Sums of squares for a spin-½ chain with XZX, XX and X terms

Each site n ∈ ℤ has a spin ½, with Pauli matrices Xₙ, Yₙ, Zₙ, and

H = Σₙ [XₙZₙ₊₁Xₙ₊₂ + 1.5 XₙXₙ₊₁ − 0.5 Xₙ].

Bound the ground-state energy per site, e, by writing H as a constant plus squares.

Bounds are rounded outwards (lower ones down, upper ones up), but values after ≈ are rounded to the nearest. Gaps come from the printed numbers.

Term by term, e ≥ −3. Anticommuting terms do better: (X₁Z₂X₃ + 1.5X₁X₂)² = 3.25, which leaves −0.5X₁, so e ≥ −0.5 − √3.25 ≥ −2.303.

A square A†A has a nonnegative mean, and a Pauli string's lies in [−1, 1]. Write ≃ for equality once summed over translates.
A = 7 − X₂ + 6X₁X₂ + 4X₁Z₂X₃ has A†A = 102 − 12X₁ − 14X₂ + 84X₁X₂ + 56X₁Z₂X₃ ≃ 102 − 26X₁ + 84X₁X₂ + 56X₁Z₂X₃.
The summand of H is then ≃ (1/56) A†A − 51/28 − (1/28) X₁, so e ≥ −51/28 − 1/28 = −13/7 ≈ −1.8571.

A better choice:
B = 6 − X₂ + 4X₁X₂ + 4iX₁Y₂ + 6X₁Z₂X₃ has B†B = 105 − 8X₁ − 12X₂ − 32Z₂ + 48X₁X₂ + 8X₁Z₂ + 48X₂X₃ + 72X₁Z₂X₃ ≃ 105 − 20X₁ − 32Z₁ + 96X₁X₂ + 8X₁Z₂ + 72X₁Z₂X₃.
C = 7 − X₂ − X₃ − 4iX₁Y₂ + 9X₂X₃ − 3iX₂Y₃ has C†C = 157 − 32X₂ − 32X₃ + 54Z₃ − 8X₁Z₂ + 128X₂X₃ − 6X₂Z₃ + 72X₁Z₂X₃ ≃ 157 − 64X₁ + 54Z₁ + 128X₁X₂ − 14X₁Z₂ + 72X₁Z₂X₃.
The summand of H is then ≃ (7/792) B†B + (1/198) C†C − 1363/792 + (1/99) Z₁ + (1/198) X₁X₂, so e ≥ −1363/792 − 1/99 − 1/198 = −125/72 ≈ −1.7361.

Matrix-product states of bond dimension χ give e ≤ −1.6765 (χ = 2 to 32). From its unrounded means, the best has ⟨B†B⟩ = 3.39 and ⟨C†C⟩ = 4.27. With their weights these contribute 0.0300 + 0.0216 = 0.0516 to its excess of about 0.0596 over −125/72, and the leftover strings the rest. The best product state found has −1.6443, which puts the correlation energy at about 0.0322. Gaps to −1.6765 below are fractions of that.

A semidefinite program finds the best squares built from all strings, of limited length, in a window of sites, with leftover terms of H bounded by their size:

most factors | most sites spanned | window | strings | e ≥ | gap | time
1 | 1 | 4 | 13 | −2.521 | 26× | 0.02 s
1 | 1 | 12 | 37 | −2.521 | 26× | 0.03 s
2 | 2 | 4 | 40 | −1.696 | 61% | 0.03 s
2 | 2 | 10 | 112 | −1.6836 | 22% | 0.4 s
2 | 3 | 6 | 100 | −1.6821 | 17% | 0.3 s
3 | 3 | 4 | 112 | −1.696 | 61% | 0.2 s
3 | 3 | 6 | 208 | −1.6813 | 15% | 3 s
2 | 3 | 10 | 184 | −1.6804 | 12% | 3 s

So −1.6804 ≤ e ≤ −1.6765. The lower bound comes from the row (2, 3, 10), by a separate certificate that is not printed. The row (2, 3, 6) falls from −1.6821 to −1.6827 when the squares may not use XₙYₙ₊₁ anywhere, −1.6827 without YₙXₙ₊₁, −1.6825 without YₙYₙ₊₁, −1.6824 without XₙXₙ₊₁, −1.6824 without XₙXₙ₊₂, −1.6824 without Xₙ, −1.6823 without ZₙZₙ₊₁ and −1.6822 without the identity. Other strings, which it uses no more than these, were not tested.

uncertified mean | best row's optimum | trial state
XₙZₙ₊₁Xₙ₊₂ | −0.384 | −0.365
XₙXₙ₊₁ | −0.857 | −0.868
Xₙ | 0.021 | 0.019
Zₙ | −0.273 | −0.276
XₙZₙ₊₁ | −0.058 | −0.055